Band bottom of a rectangular array of quantum dots with plane group p2mg

A particle in the infinite continuum has H = −∇²/(4π²) + V. The cell is spanned by perpendicular vectors of lengths 1 and 1.25. With centres in fractional coordinates, V = −2.5 in discs of radius 0.24 centred at (1/4, 0.2) and (3/4, 0.8); V = −2.5 in discs of radius 0.18 centred at (1/4, 3/4) and (3/4, 1/4); and V = 0 elsewhere. Bound its least energy E₀.

Bounds are rounded outwards (lower ones down, upper ones up), and each term in a sum's upper bound is rounded up. Percentage widths come from the printed numbers.

The discs fill f = 2×π×0.24²/1.25 ≈ 0.289529 and 2×π×0.18²/1.25 ≈ 0.16286 of the cell. So ⟨V⟩ ≈ −1.13097, its variance is σ² ≈ 1.5483, and −2.5 ≤ E₀ ≤ −1.130. Wave vectors are listed in the reciprocal basis, so exp(2πi G·r) is periodic for integers G = (h, j), and |G|² = h² + 0.64j². The ground state is periodic, and every wave but the constant has kinetic energy t = |G|² ≥ 0.64. Temple's bound fails, since 0.64 − 2.5 doesn't exceed ⟨V⟩. Capping all those t at 0.64 lowers H to 0.64 + V minus 0.64 times the projector on the constant. So E is a lower bound if 0.64 + V − E is positive, with harmonic mean at least 0.64. At E = −2.191 that mean is 1/(0.289529/0.331 + 0.16286/0.331 + 0.547611/2.831) ≈ 0.6410.

The Fourier coefficients are V(G) = Σ V f F S, where F = 2J₁(x)/x at x = 2π|G| × radius, and S is the mean of exp(−2πi G·r) over the centres. Let w sum |V(G)|² over a set of equivalent G, so that by Parseval the w total σ². Among the first shells, it vanishes for (1, 0). Off the constant, H ≥ t − 2.5, so by the Schur complement any E below −1.86 with Σ w/(t − 2.5 − E) ≤ ⟨V⟩ − E is a lower bound. Try E = −2.026, with F and w calculated from unrounded values:

G | count | t | x | F | S | w | w/(t − 0.474) ≤
(0, 1) | 2 | 0.64 | 1.21, 0.90 | 0.829, 0.901 | 0.309, 0 | 0.06873 | 0.4141
(1, 1) | 4 | 1.64 | 1.93, 1.45 | 0.601, 0.760 | −0.951, 1 | 0.0435 | 0.0374
(0, 2) | 2 | 2.56 | 2.41, 1.81 | 0.429, 0.643 | −0.809, −1 | 0.5262 | 0.2523
(1, 2) | 4 | 3.56 | 2.85, 2.13 | 0.277, 0.529 | −0.588, 0 | 0.0557 | 0.0181
(2, 0) | 2 | 4 | 3.02, 2.26 | 0.221, 0.483 | −1, −1 | 0.2543 | 0.0722
(2, 1) | 4 | 4.64 | 3.25, 2.44 | 0.149, 0.421 | −0.309, 0 | 0.00444 | 0.0011
(0, 3) | 2 | 5.76 | 3.62, 2.71 | 0.048, 0.322 | −0.809, 0 | 0.00160 | 0.0004

The remaining 0.5938, or 38% of σ², has t ≥ 6.56 and adds at most 0.0976. The total, 0.8932, is under ⟨V⟩ − E ≥ 0.8950, so E₀ ≥ −2.026, which beats −2.191.

Now keep all waves below t = Λ, and write [g] for a function's matrix in them. Schur's bound subtracts ([V²] − [V]²)/(Λ − 2.5 − E) from [V]. Capping the kinetic energy at Λ replaces [V] by [1/(Λ + V − E)]⁻¹ − Λ + E, since a positive g is at least [1/g]⁻¹. Either way, E is a lower bound if t plus that matrix has no eigenvalue below E.

waves | Λ | Ritz (upper) | Schur | capped | width/(⟨V⟩ − E₀) | time
1 | 0.640 | −1.13 | −2.80 | −2.20 | 266% | 5 ms
9 | 2.56 | −1.26 | −1.95 | −1.72 | 114% | 7 ms
23 | 6.56 | −1.504 | −1.596 | −1.578 | 18% | 8 ms
71 | 18.6 | −1.527 | −1.544 | −1.543 | 4.0% | 16 ms
199 | 51.6 | −1.5321 | −1.5353 | −1.5352 | 0.77% | 70 ms
603 | 153 | −1.53298 | −1.53358 | −1.53357 | 0.15% | 0.7 s

So −1.53357 ≤ E₀ ≤ −1.53298. From 71 waves on, the width falls about as Λ^−1.6. The Ritz state has kinetic energy 0.34, and 60% and 14% of its weight in the two sets of discs, which fill 29% and 16%.

Second-order perturbation theory has Σw/t ≈ 0.1074 + 0.0265 + 0.2055 + 0.0156 + 0.0636 + 0.0010 + 0.0003, plus at most 0.0906. Its energy, in [−1.642, −1.550], is provably too low.

At other strengths:

V scaled by | ⟨V⟩ | capped, one wave | E₀ from 199 waves
−1 | 1.131 | 0.250 | [0.7035, 0.7059]
0.25 | −0.283 | −0.418 | [−0.3107, −0.3104]
1 | −1.131 | −2.191 | [−1.5352, −1.5321]
4 | −4.524 | −9.660 | [−8.309, −8.292]